A ladder of bounds on the lowest ¹A₁′, ³E′ and ¹E′ levels of two electrons on charges 1, 1/2, 1/2 and 1/2 (centred triangle, R = 3 bohr)

Two electrons move in the continuum around fixed point charges: X(2), X(3) and X(4) form an equilateral triangle, at a distance R from X(1) at its centre, where R = 3. In atomic units Ĥ = h₁ + h₂ + 1/r₁₂, with h = −∇²/2 − 1/r_X(1) − (1/2)/r_X(2) − (1/2)/r_X(3) − (1/2)/r_X(4). Energies omit the Coulomb energy among the centres, 3·(1/2)/3 + 3·(1/4)/5.196 ≈ 0.644. The point group is D3h, with X(1) at (0, 0, 0), X(2) at (3.00, 0, 0), X(3) at (−1.50, 2.60, 0) and X(4) at (−1.50, −2.60, 0). In each of the sectors ¹A₁′ (totally symmetric), ³E′ (transforming like x) and ¹E′, the levels are E₀ ≤ E₁ ≤ …, with each multiplet counted once. Enclose E₀.

Bounds are rounded outwards (lower ones and ρ down, upper ones up). Percentage gaps come from the printed numbers.

The simplest bound unites the centres. With the hydrogen-like g_A = −∇²/2 − 2.5/r_A, h = (2/5)g_X(1) + (1/5)g_X(2) + (1/5)g_X(3) + (1/5)g_X(4), so dropping the repulsion and filling each g's shells gives at least −6.25 for singlets (1s²) and −3.90625 for triplets (1s 2s). The states of h below −0.145 are counted by the eigenvalues above 1 of its Birman–Schwinger kernel. Expanding that in 1540 Sturmians, with a bound on the rest, shows that eigenvalue number 31 is at most 0.958, so there are only 30: 7×a₁′ + 6×e′ + 4×a₂″ + 3×e″ + a₂′. Gaussian orbitals |i⟩ approximate those, and 4×a₁′ + a₂′ + 2×e′ + e″ + 2×a₂″ more allow for correlation. Bounds on their residuals prove h ≥ Σ eᵢ|i⟩⟨i| − 0.145(1 − P), where P projects on all 43. These are the main ones used below, with their radius about the centre of charge, their mean inverse distance from each kind of centre (which shows where they sit) and their e:

orbital | √⟨r²⟩ | ⟨1/r_X(1)⟩ | ⟨1/r_X(2)⟩ | e
1a₁′ | 1.69 | 1.01 | 0.34 | −1.0008
1e′ | 3.34 | 0.37 | 0.37 | −0.5877
2a₁′ | 4.00 | 0.45 | 0.31 | −0.4969
2e′ | 4.7 | 0.26 | 0.26 | −0.3510
3a₁′ | 5.2 | 0.23 | 0.22 | −0.3129
3e′ | 6.8 | 0.21 | 0.19 | −0.2796
4a₁′ | 7.7 | 0.21 | 0.17 | −0.2523
4e′ | 8.7 | 0.15 | 0.15 | −0.1956

¹A₁′ has 11·12/2 (a₁′⊗a₁′) + 8·9/2 (e′⊗e′) + 6·7/2 (a₂″⊗a₂″) + 4·5/2 (e″⊗e″) + 2·3/2 (a₂′⊗a₂′) = 136 configurations. ³E′ has 11·8 (a₁′⊗e′) + 8·7/2 (e′⊗e′) + 8·2 (e′⊗a₂′) + 6·4 (a₂″⊗e″) + 4·3/2 (e″⊗e″) = 162 configurations. ¹E′ has 11·8 (a₁′⊗e′) + 8·9/2 (e′⊗e′) + 8·2 (e′⊗a₂′) + 6·4 (a₂″⊗e″) + 4·5/2 (e″⊗e″) = 174 configurations. Without repulsion a configuration has its bare energy, the sum of its e. A state with an electron outside P is only known to lie above −1.0008 − 0.145 = −1.1458, a ceiling on every bound from these orbitals. Bazley's projection restores part of the repulsion: by Cauchy–Schwarz, 1/r₁₂ is at least the operator that is (Q r₁₂ Q)⁻¹ on a set Q of configurations and 0 elsewhere, so that replacement lowers every level.

Alone in Q, a configuration is lifted by 1/⟨r₁₂⟩, which is less than its true ⟨1/r₁₂⟩, while the others stay at their bare energies. The lowest few are:

sector | configuration | bare | ⟨r₁₂⟩ | bare + 1/⟨r₁₂⟩ | ⟨1/r₁₂⟩
¹A₁′ | (1a₁′)² | −1.0008 − 1.0008 = −2.0016 | 2.147 | −1.54 | 0.632
¹A₁′ | 1a₁′ 2a₁′ | −1.0008 − 0.4969 = −1.4977 | 3.915 | −1.24 | 0.392
¹A₁′ | 1a₁′ 3a₁′ | −1.0008 − 0.3129 = −1.3137 | 5.154 | −1.12 | 0.233
¹A₁′ | 1a₁′ 4a₁′ | −1.0008 − 0.2523 = −1.2531 | 7.412 | −1.12 | 0.190
³E′ | 1a₁′ 1e′ | −1.0008 − 0.5877 = −1.5885 | 3.737 | −1.32 | 0.309
³E′ | 1a₁′ 2e′ | −1.0008 − 0.3510 = −1.3518 | 4.676 | −1.14 | 0.249
³E′ | 1a₁′ 3e′ | −1.0008 − 0.2796 = −1.2804 | 6.578 | −1.13 | 0.187
³E′ | 1a₁′ 4e′ | −1.0008 − 0.1956 = −1.1964 | 8.361 | −1.08 | 0.146
¹E′ | 1a₁′ 1e′ | −1.0008 − 0.5877 = −1.5885 | 3.222 | −1.28 | 0.395
¹E′ | 1a₁′ 2e′ | −1.0008 − 0.3510 = −1.3518 | 4.629 | −1.14 | 0.264
¹E′ | 1a₁′ 3e′ | −1.0008 − 0.2796 = −1.2804 | 6.514 | −1.13 | 0.211
¹E′ | 1a₁′ 4e′ | −1.0008 − 0.1956 = −1.1964 | 8.351 | −1.08 | 0.151

With Q made of all configurations of the lowest orbitals (31 s in all), each sector's first two levels are bounded as follows:

orbitals | size of Q in ¹A₁′ | E₀ ≥ | E₁ ≥ | size of Q in ³E′ | E₀ ≥ | E₁ ≥ | size of Q in ¹E′ | E₀ ≥ | E₁ ≥
1 | 1 | −1.5358 | −1.4977 | 0 | −1.5885 | −1.3518 | 0 | −1.5885 | −1.3518
3 | 2 | −1.5315 | −1.4977 | 1 | −1.3518 | −1.3210 | 2 | −1.3518 | −1.2804
4 | 4 | −1.5277 | −1.3137 | 2 | −1.3518 | −1.3169 | 3 | −1.3518 | −1.2804
5 | 5 | −1.5263 | −1.3137 | 2 | −1.3518 | −1.3169 | 3 | −1.3518 | −1.2804
8 | 10 | −1.5258 | −1.2531 | 7 | −1.3157 | −1.2804 | 9 | −1.2804 | −1.2751
13 | 16 | −1.5240 | −1.2531 | 14 | −1.3133 | −1.1964 | 18 | −1.2745 | −1.1964
18 | 30 | −1.5227 | −1.1995 | 32 | −1.3129 | −1.1883 | 37 | −1.2742 | −1.1883
30 | 66 | −1.5215 | −1.1988 | 78 | −1.3120 | ceiling | 87 | −1.2731 | ceiling
37 | 96 | −1.5197 | −1.1982 | 120 | −1.3112 | ceiling | 131 | −1.2712 | ceiling
43 | 136 | −1.5085 | −1.1893 | 162 | −1.3074 | ceiling | 174 | −1.2677 | ceiling

For a normalized ψ of K symmetrized correlated Gaussians, λ = ⟨Ĥ⟩ is an upper bound and r = (Ĥ − λ)ψ is the residual. If λ < ρ ≤ E₁, then (Ĥ − E₀)(Ĥ − ρ) ≥ 0, which gives Temple's E₀ ≥ λ − ‖r‖²/(ρ − λ). Even with half its kinetic energy, h is certified to stay above −1.59. So with T the electrons' kinetic energy and any s > 0, Ĥ + c ≥ (T + s)/2 for c = 3.18 + s/2. Dividing the product by Ĥ + c discounts the residual's short wavelengths, and gives the weighted bound E₀ ≥ λ − μ(ρ + c)/(ρ − λ) for a certified μ ≥ 2⟨r|(T + s)⁻¹|r⟩. Both norms are rounded up far enough to cover the rounding of λ.

¹A₁′ has ρ = −1.19, s = 1 and c = 3.68:

K | λ | ‖r‖² | μ | Temple's bound | weighted bound | seconds
4 | −1.482 | 0.285 | 0.0284 | −2.459 | −1.725 | 0.2
8 | −1.4925 | 0.172 | 0.00600 | −2.062 | −1.5419 | 0.4
16 | −1.49514 | 0.0784 | 0.00112 | −1.753 | −1.50428 | 1.0
32 | −1.49555 | 0.0382 | 0.000139 | −1.621 | −1.49669 | 3.0
64 | −1.4956028 | 0.0144 | 1.13×10⁻⁵ | −1.5428 | −1.4956949 | 11
128 | −1.49560661 | 0.00486 | 1.06×10⁻⁶ | −1.5116 | −1.49561525 | 34
256 | −1.49560696 | 0.00296 | 1.56×10⁻⁷ | −1.50530 | −1.49560824 | 130

In the last row ρ − λ = 0.30560696, so the weighted bound subtracts 1.56×10⁻⁷·2.49/0.30560696 ≤ 0.00000128.

³E′ has ρ = −1.146, s = 1 and c = 3.68:

K | λ | ‖r‖² | μ | Temple's bound | weighted bound | seconds
4 | −1.292 | 0.204 | 0.0188 | −2.69 | −1.619 | 0.1
8 | −1.3009 | 0.134 | 0.00712 | −2.166 | −1.4174 | 0.3
16 | −1.3041 | 0.0878 | 0.00177 | −1.860 | −1.3325 | 0.7
32 | −1.30487 | 0.0323 | 0.000268 | −1.509 | −1.30915 | 2.3
64 | −1.304979 | 0.0133 | 3.55×10⁻⁵ | −1.3887 | −1.305545 | 9.3
128 | −1.3049930 | 0.00581 | 4.75×10⁻⁶ | −1.3416 | −1.3050688 | 34
256 | −1.3049945 | 0.00346 | 7.99×10⁻⁷ | −1.3268 | −1.3050073 | 130

In the last row ρ − λ = 0.1589945, so the weighted bound subtracts 7.99×10⁻⁷·2.534/0.1589945 ≤ 0.0000128.

¹E′ has ρ = −1.146, s = 1 and c = 3.68:

K | λ | ‖r‖² | μ | Temple's bound | weighted bound | seconds
4 | −1.248 | 0.238 | 0.0234 | −3.59 | −1.830 | 0.2
8 | −1.2577 | 0.157 | 0.00798 | −2.67 | −1.4388 | 0.4
16 | −1.2619 | 0.110 | 0.00219 | −2.211 | −1.3098 | 0.9
32 | −1.26285 | 0.0400 | 0.000345 | −1.606 | −1.27034 | 2.5
64 | −1.262995 | 0.0206 | 4.05×10⁻⁵ | −1.440 | −1.263873 | 9.8
128 | −1.263011 | 0.00932 | 5.55×10⁻⁶ | −1.3427 | −1.263132 | 35
256 | −1.2630129 | 0.00317 | 9.66×10⁻⁷ | −1.2902 | −1.2630339 | 130

In the last row ρ − λ = 0.1170129, so the weighted bound subtracts 9.66×10⁻⁷·2.534/0.1170129 ≤ 0.0000210.

Here are the lower bounds together. In brackets is each one's gap to the best upper bound, relative to the ionization energy (the ion's ground energy, from a separate trial function, less this level's upper bound: −1.000 + 1.495 = 0.495 for ¹A₁′, −1.000 + 1.304 = 0.304 for ³E′, −1.000 + 1.263 = 0.263 for ¹E′).

method | ¹A₁′ | ³E′ | ¹E′
united centres | −6.25 (960%) | −3.907 (856%) | −6.25 (1896%)
bare | −2.0016 (102%) | −1.5885 (93%) | −1.5885 (124%)
Bazley, one configuration | −1.5358 (8.1%) | −1.3518 (15%) | −1.3518 (34%)
Bazley, 43 orbitals | −1.5085 (2.6%) | −1.3074 (0.79%) | −1.2677 (1.8%)
Temple | −1.50530 (2.0%) | −1.3268 (7.2%) | −1.2902 (10%)
weighted | −1.49560824 (0.00026%) | −1.3050073 (0.0042%) | −1.2630339 (0.0080%)
E₀ ∈ | [−1.49560824, −1.49560696] | [−1.3050073, −1.3049945] | [−1.2630339, −1.2630129]

³E′ − ¹A₁′ is in [0.19059966, 0.19061374], and the first row whose bound on ³E′ proves that order is "Bazley, one configuration". ¹E′ − ¹A₁′ is in [0.23257306, 0.23259534], and the first row whose bound on ¹E′ proves that order is "Bazley, one configuration". Adding at most 0.645 for the centres puts ¹A₁′ below −0.850, at least 0.225 below separated centres with one 1s electron on a charge 1 and one 1s electron on a charge 1/2 (−1/2 − 1/8 = −0.625), which is not the only way to break up. Adding at most 0.645 for the centres puts ³E′ below −0.659, at least 0.034 below separated centres with one 1s electron on a charge 1 and one 1s electron on a charge 1/2. The lowest triplet is ³E′, as the same methods give ³A₁′ ≥ −1.2457, ³A₂″ ≥ −1.2110 and at least −1.1458 in every other sector. The last trial functions have these means, which are not bounds (Σ runs over the electrons, and equivalent centres are averaged):

state | kinetic energy | r₁₂ | 1/r₁₂ | Σ1/r_X(1) | Σ1/r_X(2)
¹A₁′ | 0.646 | 3.16 | 0.400 | 1.525 | 0.678
³E′ | 0.694 | 4.43 | 0.258 | 1.242 | 0.677
¹E′ | 0.726 | 4.44 | 0.269 | 1.281 | 0.651